Weighted clusters for the mixed-field Ising antiferromagnet on the bilayer deltoidal trihexagonal lattice, J = (1, 1, 1, 1, 1), g = 4, h = 2.5

Spins 1/2 with Pauli matrices X, Y, Z sit on the infinite bilayer deltoidal trihexagonal lattice. Its 2D cell has twelve sites (A1, A2, B1 to B6, C1 to C4), and B3(1,0) is B3 shifted by (1,0) cells. Each cell's 30 bonds form five symmetry classes:
class 1, J₁ = 1: A1–B3, A1–B3(1,0), A1–B4, A1–B4(1,−1), A1–B6, A1–B6(0,−1), A2–B1, A2–B1(1,−1), A2–B2, A2–B2(1,0), A2–B5, A2–B5(0,−1) (in a layer, making separate nets)
class 2, J₂ = 1: B1–C1, B1–C2, B2–C1, B2–C2(0,−1), B3–C3(0,−1), B3–C4, B4–C3, B4–C4, B5–C1(1,0), B5–C2, B6–C3, B6–C4(1,0) (in a layer, making separate nets)
class 3, J₃ = 1: B1–B4, B2–B3, B5–B6 (rungs, making dimers)
class 4, J₄ = 1: A1–A2 (rungs, making dimers)
class 5, J₅ = 1: C1–C4, C2–C3 (rungs, making dimers)
H = Σ J ZᵢZⱼ − h Σ Xᵢ − g Σ Zᵢ counts each bond once, with g = 4 and h = 2.5. Bound the ground-state energy per site, e.

Bounds are rounded outwards (lower ones down, upper ones up). Gaps and percentages come from the printed numbers.

Let z₁, z₂, z₃, z₄, z₅ be the means of ⟨ZZ⟩ over each class, x(A), x(B), x(C) those of ⟨X⟩ over each letter's sites and m(A), m(B), m(C) those of ⟨Z⟩ over each letter's sites. Then e = z₁ + z₂ + 0.25 z₃ + (1/12)z₄ + (1/6)z₅ − (5/12)x(A) − 1.25 x(B) − (5/6)x(C) − (2/3)m(A) − 2m(B) − (4/3)m(C). A site's X term anticommutes with its half of its bonds plus its Z term, of norm 7.5 at an A site, 6.5 at a B site and 6 at a C site. Their squares add, so e ≥ −(1/6)√(2.5² + 7.5²) − (1/2)√(2.5² + 6.5²) − (1/3)√(2.5² + 6²) ≥ −6.9664.

Any state bounds e from above. These repeat a unit along the given cell vectors, perhaps with commuting or disjoint gates on top, so that interval arithmetic can evaluate them on the infinite lattice.
optimized unit | repeated by | e ≤
twelve unentangled spins | (1,0) (0,1) | −3.6896
twelve spins with 30 commuting gates exp(−iθSᶻSᶻ), one a bond, in local axes | (1,0) (0,1) | −3.7211
one 12-site cluster | (1,0) (0,1) | −3.7116
one 12-site cluster joined by three 4-site gates | (1,0) (0,1) | −3.7228

For Anderson's cluster bound, spread one cell's total couplings, 12 for z₁, 12 for z₂, 3 for z₃, 1 for z₄, 2 for z₅, −5 for x(A), −15 for x(B), −10 for x(C), −8 for m(A), −24 for m(B) and −16 for m(C), over the matching terms in a cluster, to make an operator W. Averaged over its symmetry copies, ⟨W⟩ = 12e in the ground state, so e ≥ λ/12 for its lowest eigenvalue λ. The weights can be tuned, and other terms added with weights that cancel over equivalent places, since neither changes that average. These are five of 31 clusters tried with tuned weights, each the best trade-off of bound and simplicity in its size range, except III, picked as a weaker contrast:
I, a square with four of its ten neighbours: B1, B4, C3, C2, A1, A2, A1(−1,1), A2(−1,1)
II, a class-3 bond with its eight neighbours: B1, B4, C1, C2, C3, C4, A1, A2, A1(−1,1), A2(−1,1)
III, a square with six of its 16 neighbours: A1, A2, B1, B4, B1(1,−1), B4(1,−1), C1, C2, C3, C4
IV, a class-2 bond with its seven neighbours and two further sites: B1, C1, B4, C4, C2, B2, B5(−1,0), A2, A2(−1,1), A1, A1(−1,1)
V, a class-2 bond with its seven neighbours and three further sites: B1, C1, B4, C4, C2, B2, B5(−1,0), A2(−1,0), A2, A2(−1,1), A1, A1(−1,1)

The table has certified lower bounds on e, with the number of free weights in brackets. The gap is from a row's best bound to the best trial state's energy, relative to that energy's magnitude, 3.7228.
cluster | sites | bonds by class | equal weights | tuned weights | added pair terms | added three-site terms | gap | seconds
I | 8 | 4+2+1+2+1 | −3.8101 | none free | none free | none free | 2.3% | <0.1
II | 10 | 4+4+1+2+2 | −3.7882 | none free | none free | none free | 1.8% | 0.1
III | 10 | 4+4+2+1+2 | −3.9421 | −3.8148 (4) | −3.8136 (18) | −3.8135 (82) | 2.4% | 1
IV | 11 | 6+5+1+2+1 | −4.2349 | −3.7741 (15) | −3.7648 (96) | not run | 1.1% | 30
V | 12 | 8+5+1+2+1 | −4.1520 | −3.7698 (18) | not run | not run | 1.3% | 7
On IV, tuned weights close 90% of the gap from −4.2349 and added pair terms 1.8%.

Number the sites of II from 1 to 10. Equal weights put 3 for z₁ on 1–8, 1–10, 2–7, 2–9; 3 for z₂ on 1–3, 1–4, 2–5, 2–6; 3 for z₃ on 1–2; 0.5 for z₄ on 7–8, 9–10; 1 for z₅ on 3–6, 4–5; −1.25 for x(A) on 7, 8, 9, 10; −7.5 for x(B) on 1, 2; −2.5 for x(C) on 3, 4, 5, 6; −2 for m(A) on 7, 8, 9, 10; −12 for m(B) on 1, 2; −4 for m(C) on 3, 4, 5, 6. Interval Cholesky factorization proves W ≥ −45.4579, so e ≥ −3.7882.

The best lower bound is the table's entry for IV with added pair terms, whose certificate isn't printed. So −3.7648 ≤ e ≤ −3.7228, which is 0.0332 to 0.0752 below the unentangled state's −3.6896.
uncertified mean | optimum of cluster IV | best trial state | difference × coefficient in e
z₁ | −0.2599 | −0.3144 | −0.0545
z₂ | 0.0602 | 0.0217 | −0.0385
z₃ | −0.0243 | −0.0999 | −0.0189
z₄ | −0.3875 | −0.5387 | −0.0126
z₅ | 0.1385 | 0.1282 | −0.0017
x(A) | 0.7864 | 0.6397 | 0.0611
x(B) | 0.7539 | 0.7370 | 0.0211
x(C) | 0.7826 | 0.7677 | 0.0124
m(A) | 0.1371 | 0.1292 | 0.0053
m(B) | 0.4262 | 0.3933 | 0.0658
m(C) | 0.5128 | 0.5110 | 0.0024
The last column adds up to 0.0419, which differs from cluster IV's gap of 0.0420 owing to rounding.

Retuning cluster IV, without added terms, at other values of h gives these bounds, beside some of its uncertified means:
h | e ≥ | x(A) | x(B) | x(C)
1 | −2.8259 | 0.24 | 0.45 | 0.59
1.5 | −3.0877 | 0.42 | 0.58 | 0.66
2 | −3.4069 | 0.64 | 0.68 | 0.73
3 | −4.1726 | 0.87 | 0.80 | 0.82
3.5 | −4.5905 | 0.90 | 0.84 | 0.85
4.5 | −5.4621 | 0.93 | 0.88 | 0.88
Used as a trial state at another h, the original ground state has energy e + (−(1/6)x(A) − 0.5 x(B) − (1/3)x(C))(h − 2.5), which can't be below that row's bound. Since e ≤ −3.7228, h = 3.5 gives (1/6)x(A) + 0.5 x(B) + (1/3)x(C) ≤ (−4.5905 + 3.7228)/(−1) ≤ 0.868 and h = 1.5 gives (1/6)x(A) + 0.5 x(B) + (1/3)x(C) ≥ (−3.0877 + 3.7228)/1 ≥ 0.635.